Moment hierarchy for the spin-1/2 anisotropic XY model in a field on the breathing pyrochlore lattice, J = (0.5, 1), η = 0.25, h = 2

Spins 1/2 with Pauli matrices X, Y, Z sit on the infinite breathing pyrochlore lattice. Its 3D cell has four sites (A1 to A4), and A2(0,0,1) is A2 shifted by (0,0,1) cells. Each cell's twelve bonds form two symmetry classes:
class 1, J₁ = 0.5: A1–A2, A1–A3, A1–A4, A2–A3, A2–A4, A3–A4 (making tetrahedra)
class 2, J₂ = 1: A1–A2(0,0,1), A1–A3(0,−1,0), A1–A4(−1,0,0), A2–A3(0,−1,−1), A2–A4(−1,0,−1), A3–A4(−1,1,0) (making tetrahedra)
H = Σ J (XᵢXⱼ + η YᵢYⱼ) − h Σ Zᵢ counts each bond once, with η = 0.25 and h = 2. Bound the ground-state energy per site, e.

Bounds and proved ranges are rounded outwards (lower ends down, upper ends up). Gaps and percentages come from the printed numbers.

Let x₁, x₂ be the means of ⟨XX⟩ over each class, y₁, y₂ those of ⟨YY⟩ over each class and m that of ⟨Z⟩ over the sites. Then e = 0.75 x₁ + 1.5 x₂ + 0.1875 y₁ + 0.375 y₂ − 2m. Let each bond take the field (4/9)|J| from each end. One bond splits into blocks with ZZ = −1 and 1, with levels −0.625, 0.625, ±√(0.375² + (4/9)²) in class 1; −1.25, 1.25, ±√(0.75² + (8/9)²) in class 2. Term by term, e ≥ −(3/2) × 0.625 − (3/2) × 1.25 = −2.8125.

Any state bounds e from above. These repeat a unit along the given cell vectors, perhaps with commuting or disjoint gates on top, so that interval arithmetic can evaluate them on the infinite lattice.
optimized unit | repeated by | e ≤
four unentangled spins | (1,0,0) (0,1,0) (0,0,1) | −2 + 10⁻⁶
four spins with 12 commuting gates exp(−iθSᶻSᶻ), one a bond, in local axes | (1,0,0) (0,1,0) (0,0,1) | −2.0835
one 16-site cluster | (1,0,0) (1,−1,1) (0,2,2) | −2.0708
one 16-site cluster joined by three 4-site gates | (1,1,1) (1,−1,1) (1,−1,−1) | −2.0852

The matrix ⟨P†Q⟩ over any list of operators is positive semidefinite in every state. A ground state averaged over symmetries keeps its energy, so entries can be equated under translations and 24 point operations, and many vanish or coincide by spin symmetries and time reversal. Optimizing over the remaining entries, or moments, is a semidefinite program, whose dual certificate is verified in interval arithmetic. The list is centred on A1, with 1 included, and reach is the sum of an operator's sites' distances from the centre, in bonds. For example, with A1, A2, A2(0,0,1), A3 as sites 0 to 3, the matrix's real part includes
P \ Q | X₀ | X₁ | X₂ | iZ₀Y₂ | iZ₀Y₃
X₀ | 1 | x₁ | x₂ | y₂ | y₁
X₁ | x₁ | 1 | ⟨X₁X₂⟩ | 0 | 0
X₂ | x₂ | ⟨X₁X₂⟩ | 1 | −⟨Z₀Z₂⟩ | 0
iZ₀Y₂ | y₂ | 0 | −⟨Z₀Z₂⟩ | 1 | ⟨Y₂Y₃⟩
iZ₀Y₃ | y₁ | 0 | 0 | ⟨Y₂Y₃⟩ | 1

rung | operators added (how many) | moments | e ≥ | relative gap to −2.0852 | uncertified x₁, x₂, y₁, y₂, m | seconds
1 | X, Y, Z to reach 1 (21); H's own bond strings to reach 1 (12) | 25 | −2.0956 | 0.50% | −0.09, −0.11, 0.09, 0.13, 0.96 | <0.1
2 | X, Y, Z to reach 2 (75); H's own bond strings to reach 2 (24) | 151 | −2.0912 | 0.29% | −0.08, −0.11, 0.08, 0.13, 0.97 | <0.1
3 | other Pauli strings on bonds to reach 2 (84) | 361 | −2.0896 | 0.21% | −0.08, −0.11, 0.08, 0.13, 0.97 | 0.3
4 | products of spins two steps apart to reach 2 (243) | 1265 | −2.0895 | 0.21% | −0.08, −0.11, 0.08, 0.13, 0.97 | 3
5 | X, Y, Z to reach 3 (219); H's own bond strings to reach 3 (60); three-spin products to reach 2 (405) | 5025 | −2.0891 | 0.19% | −0.08, −0.11, 0.08, 0.13, 0.97 | 86
Three-spin products live on connected triples.

Starting from rung 4's −2.0895, each group of operators is either dropped or extended by one shell, and the extensions' gains were used to choose rung 5:
operators | e ≥ if dropped | next reach (how many) | moments | e ≥ if extended
X, Y, Z | −2.0900 | 3 (219) | 2290 | −2.0891
H's own bond strings | −2.0895 | 3 (60) | 1591 | −2.0895
other Pauli strings on bonds | −2.0901 | 3 (210) | 2090 | −2.0894
products of spins two steps apart | −2.0896 | not run | – | –
three-spin products | absent | 2 (405) | 1443 | −2.0894
Of the extensions that were run, that of X, Y, Z gains most, 0.0004 or 9.3% of that rung's gap.

Rung 5 raises the −2.8125 found by hand to −2.0891, with a separate certificate that isn't printed. So −2.0891 ≤ e ≤ −2.0852, which is 0.0852 to 0.0891 below the unentangled state's −2. Diagonalizing 16 sites with periods (1,1,1) (1,−1,1) (1,−1,−1) gives an uncertified −2.0911, which the lower bound rules out for the infinite lattice. Minimizing and maximizing a mean under rung 4 and e ≤ −2.0852 bounds it too.
symmetry-averaged mean | rung 5, uncertified | best trial state | proved range
x₁ | −0.076 | −0.067 | −0.106 to −0.047
x₂ | −0.106 | −0.102 | −0.129 to −0.082
y₁ | 0.078 | 0.075 | not run
y₂ | 0.126 | 0.126 | not run
m | 0.968 | 0.972 | 0.950 to 0.981
XX on A1–A2(−1,0,0) (2 steps) | 0.017 | not run | −0.005 to 0.041
XX on A1–A1(1,0,0) (2 steps) | 0.016 | not run | −0.021 to 0.060
XX on A1–A1(1,−1,0) (3 steps) | −0.006 | not run | −0.069 to 0.062
XX on A1–A2(1,−1,0) (3 steps) | −0.003 | not run | not run
XX on A1–A1(1,1,1) (4 steps) | 0.002 | not run | not run

At other values of h, rung 4 and a state with commuting gates, its repeating unit and angles chosen afresh for each row, give these bounds, beside some of the rung's uncertified means:
h | e ≥ | e ≤ | relative gap | m | XX on A1–A2(−1,0,0)
0.5 | −0.8714 | −0.8430 | 3.4% | 0.22 | 0.10
1 | −1.1481 | −1.1224 | 2.3% | 0.89 | 0.05
1.5 | −1.6102 | −1.5993 | 0.68% | 0.95 | 0.03
2.5 | −2.5758 | −2.5721 | 0.14% | 0.98 | 0.01
3 | −3.0659 | −3.0635 | 0.078% | 0.98 | 0.01
4 | −4.0524 | −4.0512 | 0.030% | 0.99 | 0.01